Boundary terms in a cluster bound for the Hubbard model on the maple-leaf lattice at n = 1/3

Spin-½ electrons move on an infinite two-dimensional lattice with sites A, B, C, D, E and F in each cell. Each cell's bonds, with the far end's cell offset in brackets, are of three types:
  α: A–B, A–F, B–C, C–D, D–E, E–F
  β: A–D(1,0), B–E(0,1), F–C(1,−1)
  γ: A–E(1,0), B–D(1,0), B–F(0,1), C–E(0,1), A–C(1,−1), F–D(1,−1)
Each site has five bonds.

  H = −Σ_bonds t T_ij + Σ_sites U d_i,

with T_ij = Σ_σ (c†_iσ c_jσ + h.c.), n_i = n_i↑ + n_i↓ and d_i = n_i↑ n_i↓. Here t = 1 and U = 3. There are n = 1/3 electrons per site, or 2 per cell, and e is the ground-state energy per site.

Take the cluster A00 B00 C00 E01 F01 D10, with sites numbered 1 to 6 in that order. Sites are named by position, so B10 is site B of cell (1,0). Which equalities between the means of equivalent operators raise its lower bound on e most, starting from equal weights?

Bounds are rounded outwards (lower ones down, upper ones up). Gaps and percentages come from the printed numbers.

Averaging a ground state over the lattice's symmetries keeps its energy and gives equivalent terms equal means. All sites are equivalent. So if a cluster operator h has the same total coefficient, for each type of term, as one cell of H − μ Σ n_i, then 6e − 2μ = ⟨h⟩, which is at least the lowest level λ of h over all sectors of particle number and Sᶻ. Each bound has its own best μ, and a cluster's means refer to a mixture of the lowest states of h with the right density. The cluster has the bonds α 12 23 45, β 16 24, γ 25 26 34 56. Equal weights give
  h = −2(T_12 + T_23 + T_45) − 1.5(T_16 + T_24 + T_25 + T_26 + T_34 + T_56) + 3(d_1 + d_2 + d_3 + d_4 + d_5 + d_6) − μ[(n_1 + n_2 + n_3 + n_4 + n_5 + n_6)],
and e ≥ −1.7019 at μ ≈ −1.20. The largest sector has 400 states. Some of the means that should agree are (uncertified)
  d_1 0.007, d_2 0.072, d_3 0.008, d_4 0.019, d_5 0.020, d_6 0.012;
  T_12 0.709, T_23 0.729, T_45 0.680;
  T_16 0.483, T_24 0.891;
  T_25 0.906, T_26 0.812, T_34 0.546, T_56 0.619;
  n_1 0.211, n_2 0.601, n_3 0.224, n_4 0.337, n_5 0.348, n_6 0.279.

Upper bounds come from trial states. Uncorrelated sites, filled at random so as to minimize just the on-site terms, have energy 0. A Hartree–Fock state with no appreciable local spins and about equal densities on all sites gives e ≤ −1.2404. Separate strips holding 13/15 of the bonds, in matrix-product states of bond dimension 50, give e ≤ −1.1737. A gap is the distance from a lower bound to −1.2404, relative to the energy 1.2404 gained over the uncorrelated sites.

If operators O₁ and O₂ are equivalent in the lattice, a multiple of O₁ − O₂ may be added to h, and the best one forces ⟨O₁⟩ = ⟨O₂⟩. We write X_ij = Σ_σ (c†_iσ c_jσ + h.c.) n_i,−σ and Y_ij = Σ_σ (c†_iσ c_jσ + h.c.)(n_i,−σ − n_j,−σ)². For the five types of operator whose means disagree most, among simple ones on up to three orbitals, imposing just the most violated relation gives
  T_24 − T_16, with mean 0.408: e ≥ −1.6748;
  n_2 − n_1, with mean 0.390: e ≥ −1.6367;
  T_25 − T_34, with mean 0.360: e ≥ −1.6772;
  Y_24 − Y_16, with mean 0.295: e ≥ −1.6721;
  Y_25 − Y_34, with mean 0.278: e ≥ −1.6755.
Each step below makes such trials and keeps the best, reoptimizing all coefficients. An arrow is a translation, and ~ another symmetry.
step | O₁ | O₂ | their sites | ⟨O₁⟩, ⟨O₂⟩ before | both after | lower bound | its rise as a share of the starting gap
1 | n_2 | n_1 | B00 ~ A00 | 0.601, 0.211 | 0.430 | −1.6367 | 14%
2 | n_2 | n_3 | B00 ~ C00 | 0.430, 0.191 | 0.351 | −1.6041 | 7.1%
3 | n_2 | n_6 | B00 ~ D10 | 0.351, 0.283 | 0.334 | −1.6013 | 0.6%
4 | X_24 | X_16 | B00 E01 ~ A00 D10 | 0.102, 0.077 | 0.096 | −1.5997 | 0.3%
5 | X_26 | X_34 | B00 D10 ~ C00 E01 | 0.101, 0.081 | 0.094 | −1.5988 | 0.2%
6 | Y_25 | Y_56 | B00 F01 ~ F01 D10 | 0.192, 0.180 | 0.188 | −1.5985 | 0.1%
7 | n_2 T_35 | n_4 T_35 | B00 C00 F01 ~ E01 C00 F01 | 0.120, 0.113 | 0.117 | −1.5984 | 0.02%

Steps 4, 5, 6 and 7 bring in operators that h did not contain. Rounded to three decimals, the final certificate, at μ = −2.134, adds to h
  1.166(n_2 − n_1) + 1.278(n_2 − n_3) + 0.281(n_2 − n_6) + 0.697(X_24 − X_16) + 0.41(X_26 − X_34) + 0.26(Y_25 − Y_56) + 0.189(n_2 T_35 − n_4 T_35).
With 0, 1, 2, … electrons the lowest levels are about 0.00, −2.88, −5.322, −5.282, −4.95, −2.96, 0.04, 4.93, 10.81, 18.09, 25.56, 33.81, 43.61. The proved minimum gives e ≥ [−5.3223 − 2.134 × 2]/6 ≥ −1.5984.

Optimizing the weights of H's terms imposes 16 relations and gives −1.5982. Whole families, with S_i the spin at i, P_ij = c†_i↑ c†_i↓ c_j↓ c_j↑ + h.c., S_ij = ½ c†_i σ c_j + h.c. (σ being the Pauli matrices) and R_kij = c†_k↑ c†_k↓ (c_i↓ c_j↑ + c_j↓ c_i↑) + h.c., add next to nothing to that. The trials were of T_ij, n_i n_j, S_i·S_j, P_ij, X_ij, Y_ij, n_i d_j, d_i d_j, n_k T_ij, S_k·S_ij, R_kij, d_k T_ij, n_k n_i n_j, n_k S_i·S_j and d_k S_i·S_j, each alone, and of those on two orbitals together.

The gap 0.3578 of the best bound splits among the terms of H by the difference of their uncertified means:
term | coefficient per site | mean in the bound | in the best trial state | part of the gap
d_i | 3 | 0.0187 | 0.0278 | 0.027
T_ij on α bonds | −1 | 0.6617 | 0.4512 | 0.211
T_ij on β bonds | −0.5 | 0.6617 | 0.5605 | 0.051
T_ij on γ bonds | −1 | 0.6617 | 0.5924 | 0.069

Result: −1.5982 ≤ e ≤ −1.2404, a gap of 29%. The lower bound comes from optimizing the weights of H's terms, by a separate certificate that is not shown.